The quantum defect of the 1s nf series around a charge 6 with an inner particle of mass 4 and charge −2

In atomic units and in the continuum, with a fixed centre, H = p₁²/8 + p₂²/2 − 12/r₁ − 6/r₂ + 2/r₁₂. Write its levels with L = 3 and odd parity as −288 + εₙ, for n = 4, 5, …, and bound εₙ.

Final and intermediate bounds are rounded outwards (lower ones down, upper ones up), with their coefficients rounded in the safe direction. Gaps come from the printed bounds.

1. Projection. Let P put particle 1 in e^(−48r), at −288. States orthogonal to P lie above −72 − 18 = −90 even without repulsion. As ⟨r₁²⟩ = 1/768 ≤ 0.0361², Pr₁₂P ≤ √(r² + 0.0361²)P, with r = r₂. By Cauchy–Schwarz 1/r₁₂ ≥ P(Pr₁₂P)⁻¹P, so the εₙ lie above the f levels of V = −6/r + 2/√(r² + 0.0361²).

2. Tangents. With y = r/0.0361, the repulsion is 0.0722f(y)/r², where f = y²/√(1 + y²). Its slope y(y² + 2)/(1 + y²)^(3/2) rises until y = √2 and then stays above 1, so f lies above its tangents of slope at most 1, whose coefficients are rounded down here. Each gives a Coulomb potential with a 1/r² term, which is solved by lowering ℓ and n by some δ. The rows include the best of six tangents tried.
At y = 8/15, the line 0.836y − 0.196 gives V ≥ −4.328/r − 0.0142/r², δ = 3.5 − √(3.5² − 0.0284) ≤ 0.00406 and ε₄ ≥ −4.328²/(2·3.99594²) ≥ −0.58656.
At y = 3/4, the line 0.984y − 0.288 gives V ≥ −4.032/r − 0.0208/r², δ = 3.5 − √(3.5² − 0.0416) ≤ 0.00595 and ε₄ ≥ −4.032²/(2·3.99405²) ≥ −0.50955.
At y² = (√5 − 1)/2, the line y − 0.301 gives V ≥ −4/r − 0.0218/r², δ = 3.5 − √(3.5² − 0.0436) ≤ 0.00624 and ε₄ ≥ −4²/(2·3.99376²) ≥ −0.50157.

3. Trial states. The cloud of e^(−48r) has the potential 1/r − (48 + 1/r)e^(−96r) < 1/r. So outer orbitals of charge 4 give εₙ ≤ −8/n², by min–max. In particular ε₄ ≤ −1/2 = −0.5.

Result: −0.50157 ≤ ε₄ ≤ −0.5. Relative to the fully screened binding energy, 1/2, the gaps are 17.3% (slope 0.836), 1.9% (slope 0.984) and 0.31% (slope 1). Higher up, with the best of these lines each time:
−0.32081 ≤ −4²/(2·4.99376²) ≤ ε₅ ≤ −8/25 = −0.32
−0.22269 ≤ −4²/(2·5.99376²) ≤ ε₆ ≤ −2/9 ≤ −0.22222
−0.12520 ≤ −4²/(2·7.99376²) ≤ ε₈ ≤ −1/8 = −0.125
−0.020013 ≤ −4²/(2·19.99376²) ≤ ε₂₀ ≤ −1/50 = −0.02
Every member's quantum defect lies between 0 and 0.00624.

Second case. With a fixed centre, H = p₁²/8 + p₂²/2 − 16/r₁ − 8/r₂ + 2/r₁₂. Write its levels with L = 3 and odd parity as −512 + εₙ, for n = 4, 5, …, and bound εₙ.

1. Projection. Let P put particle 1 in e^(−64r), at −512. States orthogonal to P lie above −128 − 32 = −160 even without repulsion. As ⟨r₁²⟩ = 3/4096 ≤ 0.0271², Pr₁₂P ≤ √(r² + 0.0271²)P, with r = r₂. By Cauchy–Schwarz 1/r₁₂ ≥ P(Pr₁₂P)⁻¹P, so the εₙ lie above the f levels of V = −8/r + 2/√(r² + 0.0271²).

2. Tangents. With y = r/0.0271, the repulsion is 0.0542f(y)/r², where f = y²/√(1 + y²).
At y = 8/15, the line 0.836y − 0.196 gives V ≥ −6.328/r − 0.0107/r², δ = 3.5 − √(3.5² − 0.0214) ≤ 0.00306 and ε₄ ≥ −6.328²/(2·3.99694²) ≥ −1.25328.
At y = 3/4, the line 0.984y − 0.288 gives V ≥ −6.032/r − 0.0157/r², δ = 3.5 − √(3.5² − 0.0314) ≤ 0.00449 and ε₄ ≥ −6.032²/(2·3.99551²) ≥ −1.13959.
At y² = (√5 − 1)/2, the line y − 0.301 gives V ≥ −6/r − 0.0164/r², δ = 3.5 − √(3.5² − 0.0328) ≤ 0.00469 and ε₄ ≥ −6²/(2·3.99531²) ≥ −1.12765.

3. Trial states. The cloud of e^(−64r) has the potential 1/r − (64 + 1/r)e^(−128r) < 1/r. So outer orbitals of charge 6 give εₙ ≤ −18/n², by min–max. In particular ε₄ ≤ −9/8 = −1.125.

Result: −1.12765 ≤ ε₄ ≤ −1.125. Relative to the fully screened binding energy, 9/8, the gaps are 11.4% (slope 0.836), 1.3% (slope 0.984) and 0.24% (slope 1). Higher up, with the best of these lines each time:
−0.7214 ≤ −6²/(2·4.99531²) ≤ ε₅ ≤ −18/25 = −0.72
−0.50079 ≤ −6²/(2·5.99531²) ≤ ε₆ ≤ −1/2 = −0.5
−0.28159 ≤ −6²/(2·7.99531²) ≤ ε₈ ≤ −9/32 = −0.28125
−0.045022 ≤ −6²/(2·19.99531²) ≤ ε₂₀ ≤ −9/200 = −0.045
Every member's quantum defect lies between 0 and 0.00469.

Third case. With a fixed centre, H = p₁²/8 + p₂²/2 − 24/r₁ − 12/r₂ + 2/r₁₂. Write its levels with L = 3 and odd parity as −1152 + εₙ, for n = 4, 5, …, and bound εₙ.

1. Projection. Let P put particle 1 in e^(−96r), at −1152. States orthogonal to P lie above −288 − 72 = −360 even without repulsion. As ⟨r₁²⟩ = 1/3072 ≤ 0.0181², Pr₁₂P ≤ √(r² + 0.0181²)P, with r = r₂. By Cauchy–Schwarz 1/r₁₂ ≥ P(Pr₁₂P)⁻¹P, so the εₙ lie above the f levels of V = −12/r + 2/√(r² + 0.0181²).

2. Tangents. With y = r/0.0181, the repulsion is 0.0362f(y)/r², where f = y²/√(1 + y²).
At y = 8/15, the line 0.836y − 0.196 gives V ≥ −10.328/r − 0.00710/r², δ = 3.5 − √(3.5² − 0.0142) ≤ 0.00203 and ε₄ ≥ −10.328²/(2·3.99797²) ≥ −3.33675.
At y = 3/4, the line 0.984y − 0.288 gives V ≥ −10.032/r − 0.0105/r², δ = 3.5 − √(3.5² − 0.021) ≤ 0.00301 and ε₄ ≥ −10.032²/(2·3.99699²) ≥ −3.14978.
At y² = (√5 − 1)/2, the line y − 0.301 gives V ≥ −10/r − 0.0109/r², δ = 3.5 − √(3.5² − 0.0218) ≤ 0.00312 and ε₄ ≥ −10²/(2·3.99688²) ≥ −3.12989.

3. Trial states. The cloud of e^(−96r) has the potential 1/r − (96 + 1/r)e^(−192r) < 1/r. So outer orbitals of charge 10 give εₙ ≤ −50/n², by min–max. In particular ε₄ ≤ −25/8 = −3.125.

Result: −3.12989 ≤ ε₄ ≤ −3.125. Relative to the fully screened binding energy, 25/8, the gaps are 6.8% (slope 0.836), 0.79% (slope 0.984) and 0.16% (slope 1). Higher up, with the best of these lines each time:
−2.0025 ≤ −10²/(2·4.99688²) ≤ ε₅ ≤ −2
−1.3904 ≤ −10²/(2·5.99688²) ≤ ε₆ ≤ −25/18 ≤ −1.3888
−0.78186 ≤ −10²/(2·7.99688²) ≤ ε₈ ≤ −25/32 = −0.78125
−0.125040 ≤ −10²/(2·19.99688²) ≤ ε₂₀ ≤ −1/8 = −0.125
Every member's quantum defect lies between 0 and 0.00312.